Weighted clusters for the SU(4) Heisenberg model on a bond-depleted square lattice, J = (1, 1, 1)

SU(4) spins, each with four colours, sit on an infinite square lattice with 1/4 of its bonds removed. Its 2D cell has eight sites (A1, A2, B1, B2, C1, C2, D1, D2), and B1(0,−1) is B1 shifted by (0,−1) cells. Each cell's twelve bonds form three symmetry classes:
class 1, J₁ = 1: A1–B1, A1–B2, A2–B1(0,−1), A2–B2 (making chains)
class 2, J₂ = 1: B1–C1, B1–C2, B2–C1(0,−1), B2–C2 (making chains)
class 3, J₃ = 1: A1–D1, A1–D2, A2–D1(1,−1), A2–D2(1,0) (making chains)
H = Σ J Pᵢⱼ counts each bond once. Pᵢⱼ swaps two sites' colours. Bound the ground-state energy per site, e.

Bounds are rounded outwards (lower ones down, upper ones up). Gaps and percentages come from the printed numbers.

Let p₁, p₂, p₃ be the means of ⟨P⟩ over each class. Then e = 0.5 p₁ + 0.5 p₂ + 0.5 p₃. The contents of Young diagrams with at most four rows show p₂ ≥ −1 on a bond and 2p₁ + 2p₃ ≥ −3 on a four-arm star (A1, B1, B2, D1, D2). Multiplying by 0.5 and 0.25 and summing gives e ≥ −1.2500.

Any state bounds e from above. These repeat a unit along the given cell vectors, perhaps with commuting or disjoint gates on top, so that interval arithmetic can evaluate them on the infinite lattice.
optimized unit | repeated by | e ≤
eight unentangled spins | (1,0) (0,1) | 10⁻⁶
one 8-site cluster | (1,0) (0,1) | −0.6672
one 8-site cluster joined by three 2-site gates | (1,0) (0,1) | −0.7139

For Anderson's cluster bound, spread one cell's total couplings, 4 for p₁, 4 for p₂ and 4 for p₃, over the matching terms in a cluster, to make an operator W. Averaged over its symmetry copies, ⟨W⟩ = 8e in the ground state, so e ≥ λ/8 for its lowest eigenvalue λ. The weights can be tuned, and other terms added with weights that cancel over equivalent places, since neither changes that average. These are four of 28 clusters tried with tuned weights, each the best trade-off of bound and simplicity in its size range, except III, picked as a weaker contrast:
I, A1 with its four neighbours and one further site: A1, B1, B2, C2, D1, D2
II, a class-1 bond with five of its six neighbours and one further site: A1, B1, B2, C2, C1, D1, D2, A2(−1,1)
III, A1 with its four neighbours and three further sites: A1, B1, B2, C2, D1, D2, A2, A2(0,1)
IV, A1 with its four neighbours and five further sites: A1, B1, B2, C2, D1, D2, C1, C1(0,−1), A2(−1,0), A2(−1,1)

The table has certified lower bounds on e, with the number of free weights in brackets. The gap is from a row's best bound to the best trial state's energy, relative to 1.0889, that state's depth below the infinite-temperature energy 0.375.
cluster | sites | bonds by class | equal weights | tuned weights | added pair terms | added three-site terms | gap | seconds
I | 6 | 2+2+2 | −1.1085 | none free | none free | none free | 36% | <0.1
II | 8 | 2+3+3 | −1.0621 | −1.0072 (5) | −1.0036 (8) | −1.0028 (16) | 27% | 0.6
III | 8 | 4+2+2 | −1.1539 | −1.0716 (1) | none free | none free | 33% | 0.4
IV | 10 | 2+4+4 | −1.0324 | −0.9635 (2) | none free | not run | 23% | 2
On IV, tuned weights close 22% of the gap from −1.0324 and added pair terms none.

Number the sites of IV from 1 to 10. Each row's terms share its weight evenly.
for | terms | equal weight | mean in a ground state of that W | tuned weight
p₁ | 1–2, 1–3 | 4 | −0.758 | 4
p₂ | 2–4, 3–4 | 2 | −0.779 | 2.2
p₂ | 2–7, 3–8 | 2 | −0.617 | 1.8
p₃ | 1–5, 1–6 | 2 | −0.260 | 3.2
p₃ | 5–10, 6–9 | 2 | −0.958 | 0.8
Equal weights let p₃ be −0.958 on 5–10 but −0.260 on the equivalent 1–5. Tuning gives these two terms the weights 0.40 and 1.6, and both means become −0.648 in a mixture of the tuned W's lowest states. For the Young diagrams [4,3,2,1], [3,3,2,2], [4,2,2,2], [3,3,3,1], [4,4,1,1], W's lowest levels are −7.7099, −7.7096, −7.7075, −7.6103, −7.5158, and no other sector goes below the least of them. With these rounded weights, interval Cholesky factorization proves W ≥ −7.7099, so e ≥ −0.9638. The table's −0.9635 comes from a separate certificate, with the weights tuned to seven decimals.

The best lower bound is the table's entry for IV with tuned weights, whose certificate isn't printed. So −0.9635 ≤ e ≤ −0.7139, which is 0.7139 to 0.9635 below the unentangled state's 0. Diagonalizing 8 sites with periods (1,0) (0,1) gives an uncertified −0.9114.
uncertified mean | optimum of cluster IV | best trial state | difference × coefficient in e
p₁ | −0.5900 | −0.1729 | 0.2086
p₂ | −0.6889 | −0.6330 | 0.0280
p₃ | −0.6480 | −0.6219 | 0.0131
The last column adds up to 0.2497, which differs from cluster IV's gap of 0.2496 owing to rounding.

Retuning cluster II, without added terms, at other values of J₂ gives these bounds, beside its uncertified means:
J₂ | e ≥ | p₁ | p₂ | p₃
0.25 | −0.7594 | −0.78 | −0.36 | −0.64
0.5 | −0.8288 | −0.62 | −0.65 | −0.71
0.75 | −0.9145 | −0.56 | −0.71 | −0.73
1.25 | −1.1080 | −0.31 | −0.84 | −0.85
1.5 | −1.2159 | −0.21 | −0.88 | −0.90
2 | −1.4441 | −0.08 | −0.93 | −0.94
Used as a trial state at another J₂, the original ground state has energy e + (0.5 p₂)(J₂ − 1), which can't be below that row's bound. Since e ≤ −0.7139, J₂ = 0.25 gives p₂ ≤ (−0.7594 + 0.7139)/(−0.375) ≤ 0.122.